Confining the equilibrium size of ¹A₁′ in two electrons on seven charges 1/2 (regular heptagon)

Two electrons move in the continuum around fixed point charges: X(1), X(2), X(3), X(4), X(5), X(6) and X(7) go round a regular heptagon of side R. In atomic units Ĥ = h₁ + h₂ + 1/r₁₂ + C/R, with h = −∇²/2 − (1/2)/r_X(1) − (1/2)/r_X(2) − (1/2)/r_X(3) − (1/2)/r_X(4) − (1/2)/r_X(5) − (1/2)/r_X(6) − (1/2)/r_X(7). Here C/R is the centres' exact repulsion, so C is 7·(1/4)/1 + 7·(1/4)/1.802 + 7·(1/4)/2.247 ≈ 3.500. The point group is D7h, with X(1) at (1.15, 0, 0)R and the others placed by symmetry. E(R) is the lowest level in ¹A₁′ (totally symmetric). Where is its minimum, with the shape held fixed?

Bounds are rounded outwards (lower ones down, upper ones up), and each chord's constant term comes from its rounded slope. Gaps and percentages come from the printed numbers, and the gaps are rounded up.

At each size, h is replaced by certified lower bounds on its levels, and 1/r₁₂ by the smaller (Q r₁₂ Q)⁻¹ on a set Q of orbital pairs. That is Bazley's lower bound on E, and it also gives a ρ below the next level. A normalized ψ of K correlated Gaussians gives the upper bound λ, with residual r = (Ĥ − λ)ψ. For a shift c that makes Ĥ + c positive, (Ĥ − E)(Ĥ − ρ)/(Ĥ + c) ≥ 0. This weighted form of Temple's inequality puts E within the gap μ(ρ + c)/(ρ − λ) of λ, for a certified μ ≥ ⟨r|(Ĥ + c)⁻¹|r⟩, rounded up far enough to cover the rounding of λ. An uncertified scan with a small basis locates the well and guides the choice of sizes. At R = 2.7, where ρ = −0.099 and c = 1.274:

K | λ | weighted gap
8 | −0.37795 | 0.00179·1.175/0.27895 ≤ 0.00754
16 | −0.37852 | 0.000307·1.175/0.27952 ≤ 0.00130
32 | −0.378626 | 4.36×10⁻⁵·1.175/0.279626 ≤ 0.000184
64 | −0.3786407 | 4.21×10⁻⁶·1.175/0.2796407 ≤ 0.0000177

The well's lowest upper bound is U = −0.3786407, at R = 2.7. Other sizes, each with its own c, can do with fewer Gaussians where they lie well above that:

R | Bazley | ρ | K | λ | weighted gap | best lower bound L | seconds
1.3 | −0.2150 | 0.512 | 8 | −0.20055 | 0.00179·2.52/0.71255 ≤ 0.00634 | −0.20689 | 13
2.2 | −0.3739 | 0.014 | 32 | −0.369808 | 4.17×10⁻⁵·1.334/0.383808 ≤ 0.000145 | −0.369953 | 27
2.58 | −0.3812 | −0.078 | 64 | −0.3782935 | 3.94×10⁻⁶·1.196/0.3002935 ≤ 0.0000157 | −0.3783092 | 67
2.66 | −0.3812 | −0.093 | 64 | −0.3786136 | 4.25×10⁻⁶·1.182/0.2856136 ≤ 0.0000176 | −0.3786312 | 67
2.7 | −0.3811 | −0.099 | 64 | −0.3786407 | 4.21×10⁻⁶·1.175/0.2796407 ≤ 0.0000177 | −0.3786584 | 70
2.73 | −0.3809 | −0.103 | 64 | −0.3786085 | 4.01×10⁻⁶·1.165/0.2756085 ≤ 0.0000170 | −0.3786255 | 69
2.83 | −0.3803 | −0.118 | 64 | −0.3782108 | 4.02×10⁻⁶·1.156/0.2602108 ≤ 0.0000179 | −0.3782287 | 63
3.3 | −0.3735 | −0.165 | 32 | −0.372226 | 4.25×10⁻⁵·1.105/0.207226 ≤ 0.000227 | −0.372453 | 25
5.5 | −0.3268 | −0.273 | 8 | −0.3251 | 0.00164·1.141/0.0521 ≤ 0.0360 | −0.3268 | 12
12 | −0.2762 | −0.277 | 32 | −0.262 | no bound | −0.2762 | 26
25 | −0.2524 | −0.249 | 8 | −0.25222 | 0.000163·1.601/0.00322 ≤ 0.08105 | −0.2524 | 18

Scaling lengths by R turns R²Ĥ into a kinetic energy plus R times a fixed potential, so R²E is concave and lies above its chords. Between sizes a and b, R²(E − U) is therefore at least its own chord less |U|(R − a)(b − R). Give each size with L > U the reach w = R√((L − U)/|U|), rounded down. By Cauchy–Schwarz, E stays above U between two sizes whose reaches add up to more than the step between them:

R | L − U | w | w + next w, against the step
1.3 | 0.1717507 | 0.875 | 1.208 > 0.9
2.2 | 0.0086877 | 0.333 | 0.4093 > 0.38
2.58 | 0.0003315 | 0.0763 | 0.0896 > 0.08
2.66 | 0.0000095 | 0.0133 | —
2.7 | −0.0000177 | no reach | —
2.73 | 0.0000152 | 0.0172 | 0.1105 > 0.1
2.83 | 0.0004120 | 0.0933 | 0.5143 > 0.47
3.3 | 0.0061877 | 0.421 | 2.451 > 2.2
5.5 | 0.0518407 | 2.03 | 8.27 > 6.5
12 | 0.1024407 | 6.24 | 20.64 > 13
25 | 0.1262407 | 14.4 | —

For small R, uniting the centres and dropping the electrons' repulsion (1s², charge 7/2) gives E ≥ −12.25 + 3.5/R, which is at least 5.25 up to R = 0.2. Its reach there is 0.771, and 1.646 > 1.1 joins it to R = 1.3. Over R ≤ 25, then, E is lowest between R = 2.66 and 2.73 (±1.3%), which proves a local minimum. The chords there, rounded down to R²E ≥ 2.7325156 − 2.0344205R and 2.7690231 − 2.0479418R, keep E above −0.378669 and −0.378660, so that minimum is in [−0.378669, −0.3786407]. Reaching R = 25 from there costs at least 0.1262407. The minimum is between 0.1286407 and 0.128669 below separated centres with one 1s electron on a charge 1/2 and one 1s electron on another charge 1/2 (−1/8 − 1/8 = −0.25), a depth known to ±0.011%. Other ways of breaking up, or of changing shape, may lie lower. Bazley's bounds alone first exceed U at R = 2.2 and 3.3, going outwards.